A vacancy with 12 nuclei, in a field

An electron spin 1/2 has H = 1000 Sᶻ + Σ A S·I (model values, MHz) with 3 × ¹¹B (I = 3/2, A = 50), 3 × ¹¹B (I = 3/2, A = 15), 3 × ¹¹B (I = 3/2, A = 5) and 3 × ¹¹B (I = 3/2, A = −3). Bound the lowest energy E at M = Sᶻ + Σ Iᶻ = −25/2, −1/2 and 19/2.

Bounds are rounded outwards (lower ones down, upper ones up), and the pieces' minima and the coefficients in Hψ/ψ are rounded down. Gains and percentages come from the printed bounds.

A star of bonds has no sign problem, so by Perron–Frobenius each group's total spin K is maximal in the lowest state, K = (9/2, 9/2, 9/2, 9/2). Give each a piece A S·K + βSᶻ − μm, with m = Sᶻ + Kᶻ. These sum to H − μM if Σβ = 1000 + 3μ, and then E ≥ μM + the sum of their minima. Their lower Breit–Rabi levels are −A/4 − μm − ½√(A²(K+½)² + 2Aβm + β²), or AK/2 ± β/2 − μm in the stretched states m = ±(K+½). With μ = 0, β = (712, 216, 72, 0) gives E ≥ −474.627 − 143.573 − 47.858 − 6.750 = −672.808 at every M.

Barta's bound is E ≥ min Hψ/ψ for any ψ > 0, with the off-diagonal elements made negative. View a group as 2K qubits with n up, and take ψ = Π zⁿ. To the diagonal energy, flip-flops add −Σ|A|z(2K − n)/2 with the electron up, and −Σ|A|n/(2z) with it down.

M = −25/2. The basis state Sᶻ = −1/2, Kᶻ = (3/2, −9/2, −9/2, −9/2) gives E ≤ −(1000 + 50×3/2 − 15×9/2 − 5×9/2 + 3×9/2)/2 = −499.25. With μ = −23.5 the minima are:
  A = 50, β = 887.5, at m = 0: −12.5 − ½√(250² + 887.5²) ≥ −473.520
  A = 15, β = 76, at m = −5 (stretched): 33.75 − 38 − 117.5 ≥ −121.750
  A = 5, β = 2, at m = −5 (stretched): 11.25 − 1 − 117.5 ≥ −107.250
  A = −3, β = −36, at m = −5 (stretched): −6.75 + 18 − 117.5 ≥ −106.250
So E ≥ −473.520 − 121.750 − 107.250 − 106.250 + 293.75 = −515.02. With z = (3.81, 0.312, 0.086, 0.0454), Hψ/ψ is at least:
  electron up, Σn = 5: −531.608 + 120.25n₁ + 9.84n₂ + 2.715n₃ − 1.432n₄, least at (0, 0, 0, 5): −538.768
  electron down, Σn = 6: −349.25 − 31.562n₁ − 31.539n₂ − 31.57n₃ − 31.54n₄, least at (0, 0, 6, 0): −538.67
So E ≥ −538.768 by Barta. Diagonalizing 140 states certifies [−514.9515, −514.9514], with ⟨Kᶻ⟩ ≈ (1.45, −4.47, −4.50, −4.50).

M = −1/2. The basis state Sᶻ = −1/2, Kᶻ = (9/2, 9/2, −9/2, −9/2) gives E ≤ −(1000 + 50×9/2 + 15×9/2 − 5×9/2 + 3×9/2)/2 = −641.75. With μ = −6 the minima are:
  A = 50, β = 736.3, at m = 4: −12.5 + 24 − ½√(250² + 294520 + 736.3²) ≥ −462.620
  A = 15, β = 229.9, at m = 4: −3.75 + 24 − ½√(75² + 27588 + 229.9²) ≥ −126.436
  A = 5, β = 32.6, at m = −5 (stretched): 11.25 − 16.3 − 30 ≥ −35.050
  A = −3, β = −16.8, at m = −5 (stretched): −6.75 + 8.4 − 30 ≥ −28.350
So E ≥ −462.620 − 126.436 − 35.050 − 28.350 + 3 = −649.456. With z = (3.68, 3.68, 0.355, 1), Hψ/ψ is at least:
  electron up, Σn = 17: −748.638 + 117n₁ + 35.1n₂ + 3.387n₃, least at (0, 0, 8, 9): −721.542
  electron down, Σn = 18: −349.25 − 31.794n₁ − 9.539n₂ − 9.543n₃, least at (9, 0, 9, 0): −721.283
So E ≥ −721.542 by Barta. Diagonalizing 1330 states certifies [−646.6183, −646.6182], with ⟨Kᶻ⟩ ≈ (4.50, 4.50, −4.50, −4.50).

M = 19/2. The basis state Sᶻ = −1/2, Kᶻ = (9/2, 9/2, 9/2, −7/2) gives E ≤ −(1000 + 50×9/2 + 15×9/2 + 5×9/2 + 3×7/2)/2 = −662.75. With μ = 1.2 the minima are:
  A = 50, β = 684, at m = 4: −12.5 − 4.8 − ½√(250² + 273600 + 684²) ≥ −465.618
  A = 15, β = 206, at m = 4: −3.75 − 4.8 − ½√(75² + 24720 + 206²) ≥ −143.440
  A = 5, β = 67.6, at m = 4: −1.25 − 4.8 − ½√(25² + 2704 + 67.6²) ≥ −50.488
  A = −3, β = 46, at m = −4: 0.75 + 4.8 − ½√(15² + 1104 + 46²) ≥ −23.798
So E ≥ −465.618 − 143.440 − 50.488 − 23.798 + 11.4 = −671.944. With z = (5.05, 19.2, 59.5, 102), Hψ/ψ is at least:
  electron up, Σn = 27: −4798.75 + 151.25n₁ + 151.5n₂ + 151.25n₃ + 151.5n₄, least at (9, 9, 9, 0): −712.75
  electron down, Σn = 28: −349.25 − 29.951n₁ − 7.891n₂ − 2.543n₃ + 1.485n₄, least at (9, 9, 9, 1): −711.23
So E ≥ −712.75 by Barta. Diagonalizing 385 states certifies [−667.5072, −667.5071], with ⟨Kᶻ⟩ ≈ (4.50, 4.50, 4.50, −3.50).

Each bound's distance from the upper end of E's enclosure, relative to that end's gain below the basis state. The last two bounds optimize a log ψ that is quadratic in the n's:
M | gain | pieces | Barta | quadratic, lower | quadratic, upper
−25/2 | 15.7014 | 0.44% | 152% | −514.9518 (<0.01%) | −514.9514 (<0.01%)
−1/2 | 4.8682 | 58% | 1539% | −648.07 (30%) | −646.6182 (<0.01%)
19/2 | 4.7571 | 93% | 951% | −668.60 (23%) | −667.5069 (<0.01%)